Three Coulomb attractions of strengths 2, 6 and 1 between masses 1, 4 and 12

In the 3D continuum (ħ = 1), three particles with masses 1, 4 and 12 have
H = p₁²/2 + p₂²/8 + p₃²/24 − 2/r₁₂ − 6/r₁₃ − 1/r₂₃.
E is the bottom of the spectrum at zero total momentum.

Final and intermediate bounds are rounded outwards (lower ones down, upper ones up), with their coefficients rounded in the safe direction. Gaps come from the printed bounds.

1. Pairs. If the momentum k is conjugate to a separation r, then ak² − g/r is a hydrogen atom, so at least −g²/(4a). A sum of such terms is at least the sum of their minima. If each particle splits its kinetic energy equally among its pairs, they get a = 5/16, 13/48, 1/12, and E ≥ −(4/(5/16) + 36/(13/48) + 1/(1/12))/4 = −2563/65 ≥ −39.44.

2. Pairs at zero total momentum. Each of these momenta is conjugate to its pair's separation, and is squared using p₁ + p₂ + p₃ = 0:
k₁₂ = 0.46p₁ − 0.54p₂, k₁₂² = 0.46p₁² + 0.54p₂² − 0.2484p₃²
k₁₃ = 5p₁/6 − p₃/6, k₁₃² = 5p₁²/6 − 5p₂²/36 + p₃²/6
k₂₃ = 0.8p₂ − p₃/5, k₂₃² = −0.16p₁² + 0.8p₂² + p₃²/5
The kinetic energy is at least 0.23k₁₂² + 0.489k₁₃² + 0.0858k₂₃², term by term:
p₁²: 0.46·0.23 + (5/6)·0.489 − 0.16·0.0858 ≤ 1/2
p₂²: 0.54·0.23 − (5/36)·0.489 + 0.8·0.0858 ≤ 1/8
p₃²: −0.2484·0.23 + (1/6)·0.489 + 0.2·0.0858 ≤ 1/24
So E ≥ −(4/0.23 + 36/0.489 + 1/0.0858)/4 ≥ −25.67.

3. Local energy. The positive ψ = exp(−1.6r₁₂ − 72r₁₃/13 − 3r₂₃) cancels every 1/r, and by Barta's inequality E is at least the least value of
Hψ/ψ = −1.6 − 216/13 − 3/2 − (576/65)·cos θ₁ − 1.2·cos θ₂ − (18/13)·cos θ₃,
where θᵢ is the triangle's angle at i. With unit vectors eᵢ along the opposite sides, taken round the triangle, Σ wᵢ cos θᵢ = w₁w₂w₃(Σ 1/wᵢ² − |Σ eᵢ/wᵢ|²)/2. Dropping the square leaves ((576/65)·(18/13)/1.2 + (576/65)·1.2/(18/13) + (18/13)·1.2/(576/65))/2 ≈ 9.0462. So E ≥ −28.77.

4. A trial state. Any state's mean energy bounds E from above. Put r₁₂ = x + y, r₁₃ = x + z, r₂₃ = y + z, with volume r₁₂r₁₃r₂₃ dx dy dz. For the weight exp(−αx − βy − γz), let Π = αβγ. In units of 1/Π³, the overlap (the integral of 1) is 2(α + β + γ)(αβ + αγ + βγ) − 4Π, and the integral of 1/r₁₂ is 2α²β² + (α + β + γ)Π. By parts, ψ = e^(−F) has ⟨p²⟩ = ⟨∇²F⟩/2. Take ψ = exp(−r₁₂ − 4r₁₃ − 7r₂₃/2).
ψ² has (α, β, γ) = (10, 9, 15), Π = 1350 and overlap 2·34·375 − 4·1350 = 20100. 1/r₁₂ gives 2·90² + 45900 = 62100, 1/r₁₃ gives 2·150² + 45900 = 90900 and 1/r₂₃ gives 2·135² + 45900 = 82350.
Then p₁² gives 62100 + 4·90900 = 425700, p₂² gives 62100 + (7/2)·82350 = 350325 and p₃² gives 4·90900 + (7/2)·82350 = 651825. The kinetic energy is (1/2)·425700 + (1/8)·350325 + (1/24)·651825 = 283800 and the net attraction is 2·62100 + 6·90900 + 82350 = 751950.
Multiplying the exponents by λ gives ⟨H⟩ ≤ 14.120λ² − 37.410λ. At λ ≈ 1.325, E ≤ −37.410²/(4·14.120) ≤ −24.77.

Result: −25.67 ≤ E ≤ −24.77. Relative to the trial state's total binding, 24.77, the gaps are 59.2% (equal shares), 3.6% (tuned shares) and 16.1% (local energy). A large basis gives −24.87 (uncertified), 0.8 above the lower bound and 0.1 below the upper.

Since ⟨k²⟩ ≥ ⟨1/r⟩², step 2 also shows that the true ground state has Σ a(⟨1/r⟩ − g/(2a))² ≤ 25.67 − 24.77 = 0.9. Hence
⟨1/r₁₂⟩ lies within √(0.9/0.23) of 2/(2·0.23), so between 2.36 and 6.33; the trial state has 4.09.
⟨1/r₁₃⟩ lies within √(0.9/0.489) of 6/(2·0.489), so between 4.77 and 7.50; the trial state has 5.99.
⟨1/r₂₃⟩ lies within √(0.9/0.0858) of 1/(2·0.0858), so between 2.58 and 9.07; the trial state has 5.43.

Second case. Three particles with masses 1, 4 and 12 have
H = p₁²/2 + p₂²/8 + p₃²/24 − 3/r₁₂ − 1/r₁₃ − 1/r₂₃.

1. Pairs. If each particle splits its kinetic energy equally among its pairs, they get a = 5/16, 13/48, 1/12, and E ≥ −(9/(5/16) + 1/(13/48) + 1/(1/12))/4 = −723/65 ≥ −11.124.

2. Pairs at zero total momentum.
k₁₂ = 0.78p₁ − 0.22p₂, k₁₂² = 0.78p₁² + 0.22p₂² − 0.1716p₃²
k₁₃ = 0.7p₁ − 0.3p₃, k₁₃² = 0.7p₁² − 0.21p₂² + 0.3p₃²
k₂₃ = 0.4p₂ − 0.6p₃, k₂₃² = −0.24p₁² + 0.4p₂² + 0.6p₃²
The kinetic energy is at least 0.515k₁₂² + 0.183k₁₃² + 0.125k₂₃², term by term:
p₁²: 0.78·0.515 + 0.7·0.183 − 0.24·0.125 ≤ 1/2
p₂²: 0.22·0.515 − 0.21·0.183 + 0.4·0.125 ≤ 1/8
p₃²: −0.1716·0.515 + 0.3·0.183 + 0.6·0.125 ≤ 1/24
So E ≥ −(9/0.515 + 1/0.183 + 1/0.125)/4 ≥ −7.736.

3. Local energy. The positive ψ = exp(−2.4r₁₂ − 12r₁₃/13 − 3r₂₃) cancels every 1/r, and by Barta's inequality E is at least the least value of
Hψ/ψ = −3.6 − 6/13 − 3/2 − (144/65)·cos θ₁ − 1.8·cos θ₂ − (3/13)·cos θ₃,
where θᵢ is the triangle's angle at i. With unit vectors eᵢ along the opposite sides, taken round the triangle, Σ wᵢ cos θᵢ = w₁w₂w₃(Σ 1/wᵢ² − |Σ eᵢ/wᵢ|²)/2. Here that vector's length is at least 13/3 − 65/144 − 5/9 ≥ 0, so the cosine terms are largest on a line with particle 3 in the middle, where they give 144/65 + 1.8 − 3/13 = 246/65. So E ≥ −9.347.

4. A trial state. Take ψ = exp(−5r₁₂/2 − 3r₁₃/2 − 4r₂₃).
ψ² has (α, β, γ) = (8, 13, 11), Π = 1144 and overlap 2·32·335 − 4·1144 = 16864. 1/r₁₂ gives 2·104² + 36608 = 58240, 1/r₁₃ gives 2·88² + 36608 = 52096 and 1/r₂₃ gives 2·143² + 36608 = 77506.
Then p₁² gives (5/2)·58240 + (3/2)·52096 = 223744, p₂² gives (5/2)·58240 + 4·77506 = 455624 and p₃² gives (3/2)·52096 + 4·77506 = 388168. The kinetic energy is (1/2)·223744 + (1/8)·455624 + (1/24)·388168 = 554996/3 and the net attraction is 3·58240 + 52096 + 77506 = 304322.
Multiplying the exponents by λ gives ⟨H⟩ ≤ 10.971λ² − 18.045λ. At λ ≈ 0.8224, E ≤ −18.045²/(4·10.971) ≤ −7.420.

Result: −7.736 ≤ E ≤ −7.420. Relative to the trial state's total binding, 7.420, the gaps are 49.9% (equal shares), 4.3% (tuned shares) and 26.0% (local energy). A large basis gives −7.455 (uncertified).

Since ⟨k²⟩ ≥ ⟨1/r⟩², step 2 also shows that the true ground state has Σ a(⟨1/r⟩ − g/(2a))² ≤ 7.736 − 7.420 = 0.316. Hence
⟨1/r₁₂⟩ lies within √(0.316/0.515) of 3/(2·0.515), so between 2.12 and 3.70; the trial state has 2.84.
⟨1/r₁₃⟩ lies within √(0.316/0.183) of 1/(2·0.183), so between 1.41 and 4.05; the trial state has 2.54.
⟨1/r₂₃⟩ lies within √(0.316/0.125) of 1/(2·0.125), so between 2.41 and 5.59; the trial state has 3.78.

Third case. Three particles with masses 1, 4 and 12 have
H = p₁²/2 + p₂²/8 + p₃²/24 − 3/r₁₂ − 1/r₁₃ − 4/r₂₃.

1. Pairs. If each particle splits its kinetic energy equally among its pairs, they get a = 5/16, 13/48, 1/12, and E ≥ −(9/(5/16) + 1/(13/48) + 16/(1/12))/4 = −3648/65 ≥ −56.13.

2. Pairs at zero total momentum.
k₁₂ = 0.95p₁ − p₂/20, k₁₂² = 0.95p₁² + p₂²/20 − 0.0475p₃²
k₁₃ = p₁, k₁₃² = p₁²
k₂₃ = 5p₂/8 − 3p₃/8, k₂₃² = −15p₁²/64 + 5p₂²/8 + 3p₃²/8
The kinetic energy is at least 40k₁₂²/93 + 25k₁₃²/192 + 77k₂₃²/465, term by term:
p₁²: 0.95·(40/93) + 25/192 − (15/64)(77/465) = 1/2
p₂²: 0.05·(40/93) + (5/8)(77/465) = 1/8
p₃²: −0.0475·(40/93) + (3/8)(77/465) = 1/24
So E ≥ −(9/(40/93) + 1/(25/192) + 16/(77/465))/4 ≥ −31.31.

3. Local energy. The positive ψ = exp(−2.4r₁₂ − 12r₁₃/13 − 12r₂₃) cancels every 1/r, and by Barta's inequality E is at least the least value of
Hψ/ψ = −3.6 − 6/13 − 24 − (144/65)·cos θ₁ − 7.2·cos θ₂ − (12/13)·cos θ₃,
where θᵢ is the triangle's angle at i. With unit vectors eᵢ along the opposite sides, taken round the triangle, Σ wᵢ cos θᵢ = w₁w₂w₃(Σ 1/wᵢ² − |Σ eᵢ/wᵢ|²)/2. Here that vector's length is at least 13/12 − 5/36 − 65/144 ≥ 0, so the cosine terms are largest on a line with particle 3 in the middle, where they give 7.2 + 144/65 − 12/13 = 552/65. So E ≥ −36.56.

4. A trial state. Take ψ = exp(−r₁₂/2 − r₁₃/2 − 7r₂₃/2).
ψ² has (α, β, γ) = (2, 8, 8), Π = 128 and overlap 2·18·96 − 4·128 = 2944. 1/r₁₂ gives 2·16² + 2304 = 2816, 1/r₁₃ gives 2·16² + 2304 = 2816 and 1/r₂₃ gives 2·64² + 2304 = 10496.
Then p₁² gives (1/2)·2816 + (1/2)·2816 = 2816, p₂² gives (1/2)·2816 + (7/2)·10496 = 38144 and p₃² gives (1/2)·2816 + (7/2)·10496 = 38144. The kinetic energy is (1/2)·2816 + (1/8)·38144 + (1/24)·38144 = 23296/3 and the net attraction is 3·2816 + 2816 + 4·10496 = 53248.
Multiplying the exponents by λ gives ⟨H⟩ ≤ 2.6377λ² − 18.086λ. At λ ≈ 3.428, E ≤ −18.086²/(4·2.6377) ≤ −31.00.

Result: −31.31 ≤ E ≤ −31.00. Relative to the trial state's total binding, 31.00, the gaps are 81.1% (equal shares), 1.0% (tuned shares) and 17.9% (local energy). A large basis gives −31.07 (uncertified).

Since ⟨k²⟩ ≥ ⟨1/r⟩², step 2 also shows that the true ground state has Σ a(⟨1/r⟩ − g/(2a))² ≤ 31.31 − 31.00 = 0.31. Hence
⟨1/r₁₂⟩ lies within √(0.31/(40/93)) of 3/(2·(40/93)), so between 2.63 and 4.34; the trial state has 3.28.
⟨1/r₁₃⟩ lies within √(0.31/(25/192)) of 1/(2·(25/192)), so between 2.29 and 5.39; the trial state has 3.28.
⟨1/r₂₃⟩ lies within √(0.31/(77/465)) of 4/(2·(77/465)), so between 10.7 and 13.5; the trial state has 12.2.